Contact forces on a line: energy bounds for ABCD with masses 4 : 1 : 6 : 1

Particles on a continuous line, at zero total momentum, have H = Σpᵢ²/2mᵢ − Σgᵢⱼ δ(xᵢ − xⱼ), with ħ = 1, masses m_A = 4, m_B = 1, m_C = 6 and m_D = 1, and couplings g_AB = 3, g_AC = 2, g_AD = 0, g_BC = −1, g_BD = 1 and g_CD = 2. Bound the bottom E of the spectrum of ABCD, and test its stability.

Bounds given as decimals are rounded outwards (lower ones down, upper ones up), and decimal values of ε down. Percentages come from the printed numbers.

Pairs. If the kinetic energy is shared out as Σaᵢⱼpᵢⱼ², with pᵢⱼ conjugate to xᵢ − xⱼ, each attractive pair contributes at least −g²/4a. With μ the reduced mass, the naive a = 1/(6μ) drops the pairs' overall motion, and Hall and Post's a = (mᵢ + mⱼ)/(2μΣm) does not. Their optimized version also mixes spectators' momenta into each pᵢⱼ (particles are numbered alphabetically). Percentages are gaps to the best upper bound, relative to its size.
The attractive pairs AB, AC, BD and CD get a = (5/24, 5/72, 1/3, 7/36) and E ≥ −54/5 − 72/5 − 3/4 − 36/7 ≥ −31.093 (217%), or a = (25/96, 25/144, 1/6, 49/144) and E ≥ −216/25 − 144/25 − 3/2 − 144/49 ≥ −18.839 (92%). With p₁₂ = (p₁ − p₂)/2 + (78/197)p₃ + (59/197)p₄, p₁₃ = (p₁ − p₃)/2 + (31/226)p₂ − (19/113)p₄, p₂₄ = (p₂ − p₄)/2 + (47/346)p₁ + (83/865)p₃ and p₃₄ = (p₃ − p₄)/2 + (86/197)p₁ + (220/591)p₂, the shares can be a = (0.56034, 0.19997, 0.27407, 0.45872), rounded down, and E ≥ −12.109 (23%).

Orderings. Cut space into the orderings of the particles, and split each contact's g into shares y and y′ for the two orderings that meet there. In one ordering, give the particles numbers u that step up by y from left to right. Completing the squares |∂ᵢΨ + 2mᵢuᵢΨ|², with Σmu shifted to 0, absorbs those shares and leaves the energy ε = −2[Σmu² − (Σmu)²/Σm], so E ≥ min ε. One choice is y = g/2. Another is Barta's, 2mᵢuᵢ = −∂ᵢ ln ψ for ψ = exp(−Σκᵢⱼ|xᵢ − xⱼ|) with κ = μg, and then ε is ψ's local energy. Mirror images are counted together.
Here κ = 12/5 (AB), 24/5 (AC), 0 (AD), −6/7 (BC), 1/2 (BD) and 12/7 (CD).
ordering | ε for y = g/2 | 2mu from ψ | its ε
ABCD | −227/24 | −36/5, 193/70, 78/35, 31/14 | −13.147
ABDC | −1043/24 | −36/5, 193/70, −17/14, 198/35 | −13.686
ACBD | −41/8 | −36/5, 138/35, 73/70, 31/14 | −10.771
ACDB | −113/8 | −36/5, 138/35, 17/14, 143/70 | −10.600
ADBC | −11/24 | −36/5, −31/14, 263/70, 198/35 | −18.657
ADCB | −131/24 | −36/5, −31/14, 258/35, 143/70 | −15.547
BACD | −419/24 | −143/70, −12/5, 78/35, 31/14 | −5.673
BADC | −105/8 | −143/70, −12/5, −17/14, 198/35 | −6.211
BCAD | −131/24 | −143/70, −258/35, 36/5, 31/14 | −15.547
BDAC | −179/24 | −143/70, −17/14, −12/5, 198/35 | −6.211
CABD | −563/24 | −198/35, 12/5, 73/70, 31/14 | −6.383
CBAD | −57/8 | −198/35, −263/70, 36/5, 31/14 | −18.657
Halving is limited by ABDC, where u = (0, 3/2, 2, 3) and E ≥ −2[241/4 − (43/2)²/12] = −1043/24 (343%). Barta's choice is limited by ADBC, and gives E ≥ −18.657 (90%).

Best shares. Maximizing min ε, with y + y′ ≥ g at each contact, is a convex problem, whose solution is rounded here. The last column compares its multipliers with the orderings' probabilities in the best one-term trial state, each rounded so that they add up to 1.
ordering | y | ε | probability
ABCD | 1.99, −1.14, 0.99 | −10.071 | 0.084 / 0.071
ABDC | 1.68, −1.4, 1.01 | −10.090 | 0.032 / 0.027
ACBD | 1.18, 0.14, 0.66 | −10.077 | 0.092 / 0.095
ACDB | 1.05, 0.59, 0.34 | −10.049 | 0.090 / 0.092
ADBC | −0.21, 2.4, −1.32 | −10.124 | 0.023 / 0.016
ADCB | −0.19, 1.41, 0.32 | −10.149 | 0.047 / 0.040
BACD | 1.01, 0.78, 0.89 | −10.167 | 0.173 / 0.204
BADC | 1.32, −0.28, 1.11 | −10.005 | 0.064 / 0.077
BCAD | 0.28, 1.22, 0.19 | −10.021 | 0.147 / 0.120
BDAC | 0.79, 0.28, 0.95 | −10.123 | 0.085 / 0.103
CABD | 0.82, 0.83, 0.21 | −10.060 | 0.094 / 0.108
CBAD | −1.28, 2.17, 0.21 | −10.130 | 0.069 / 0.047
So E ≥ −10.167, and with six decimals in y, E ≥ −10.087 (2.8%, 0.1 s).

Upper bounds. The state exp(−Σ c × gap between neighbours) is continuous if each rate c depends only on the two groups that the gap separates, and an ordering then has weight Π1/c, as does its mirror image.
Barta's ψ has c = 36/5 (A|BCD), 143/70 (B|ACD), 198/35 (C|ABD), 31/14 (D|ABC), 311/70 (AB|CD), 114/35 (AC|BD) and 659/70 (AD|BC), and the weighted mean of its unrounded ε gives E ≤ −9.458. Rates (6.9, 2.4, 6.1, 2.3, 5.1, 3.8, 8.7) give −9.699, and a sum of six such terms gives −9.811 (5.1 s).

Result. The same method bounds the fragments, whose energies are the break-up thresholds. For the whole cluster, −10.087 ≤ E ≤ −9.811. The thresholds obey E(ABC) ≥ −7.359, E(ACD) ≥ −6.590, E(CD) + E(AB) ≥ −5.315 and E(BD) + E(AC) ≥ −5.050, and the rest are no lower than the last, so ABCD is stable by at least 2.4.